Thermal magnetization of the spin-½ XY antiferromagnet in a field on the star (3.12.12) lattice at T = 10

The infinite star (3.12.12) lattice has sites A to F in each cell (x,y). The bonds are A–B, A–C, A–F(0,−1), B–C, B–E(−1,0), C–D, D–E, D–F, E–F and their translates, where a bare letter means cell 0. Each site has Pauli matrices X, Y, Z, and H is the sum of XᵢXⱼ + YᵢYⱼ over bonds and −3 Zᵢ over sites. Bound ⟨Z₁⟩, where spin 1 is on A, in any equilibrium state at temperature T = 10 that has all of H's symmetries.

Bounds are rounded outwards (lower ones down, upper ones up), unless marked "about". Gaps come from the printed numbers.

In equilibrium no local operator a can lower the free energy, which gives the energy–entropy balance ⟨a†[H,a]⟩/T ≥ ⟨a†a⟩ ln(⟨a†a⟩/⟨aa†⟩). The right side is convex, and so at least its tangent (1 + t)⟨a†a⟩ − c⟨aa†⟩ whenever c ≥ eᵗ.

Number the nearby sites 2 = B, 3 = C, 4 = F(0,−1), 5 = E(−1,0). Then [H, X₁] = −2iZ₁Y₂ − 2iZ₁Y₃ − 2iZ₁Y₄ − 6iY₁ and [H, Z₁] = −2iY₁X₂ + 2iX₁Y₂ − 2iY₁X₃ + 2iX₁Y₃ − 2iY₁X₄ + 2iX₁Y₄, and so on. Symmetry, with complex conjugation, reduces the averages needed below to m₁ = ⟨Z₁⟩, m₂ = ⟨X₁X₂⟩ and m₃ = ⟨X₁X₄⟩. Each inequality is scaled to whole numbers.

For a lower bound:
a = X₂ + iY₂ has ⟨a†a⟩ = 2 − 2m₁, ⟨aa†⟩ = 2 + 2m₁ and ⟨a†[H,a]⟩ = −12 + 12m₁ − 8m₂ − 4m₃, and with t = −1/8, c = 23/26 gives −307 + 1227m₁ − 208m₂ − 104m₃ ≥ 0.
The positive operator (1 + X₂X₃)(1 + X₁X₃) gives 1 + 3m₂ ≥ 0.
Added with weights 1, 62, these make −245 + 1227m₁ − 22m₂ − 104m₃ ≥ 0. As no m exceeds 1 in size, m₁ ≥ 119/1227, about 0.097.

For an upper bound:
a = X₂ − iY₂ has ⟨a†a⟩ = 2 + 2m₁, ⟨aa†⟩ = 2 − 2m₁ and ⟨a†[H,a]⟩ = 12 + 12m₁ − 8m₂ − 4m₃, and with t = 1, c = 11/4 gives 27 − 83m₁ − 8m₂ − 4m₃ ≥ 0.
The positive operator (1 + X₂X₃)(1 + X₁X₃) gives 1 + 3m₂ ≥ 0.
Added with weights 2, 5, these make 59 − 166m₁ − m₂ − 8m₃ ≥ 0. As no m exceeds 1 in size, m₁ ≤ 34/83, about 0.410.

Imposing this for every a on k connected sites, at 12 equally spaced t up to ±0.6875, with stationarity and positive density matrices on k + 1 sites, is a semidefinite program. Gaps are relative to the last interval's midpoint, 0.284.
k | shapes of k sites | unknown averages | m₁ ≥ | m₁ ≤ | gap | time
1 | 1 | 5 | −0.001 | 0.409 | 144% | 0.09 s
2 | 2 | 13 | 0.254 | 0.311 | 20% | 0.2 s
3 | 2 | 69 | 0.264 | 0.304 | 14% | 2 s

At k = 3, the range is [−1.000, 1.000] without the balance inequalities, [0.264, 0.471] with only the negative t, [0.211, 0.304] with only the positive t, and [0.262, 0.306] with four t up to ±0.5625. Leaving out stationarity changes neither end by as much as 0.001. At other temperatures, with the t spaced to suit, it is [0.073, 0.076] at T = 40, [0.143, 0.153] at T = 20, [0.445, 0.548] at T = 5 and [0.650, 0.798] at T = 5/2.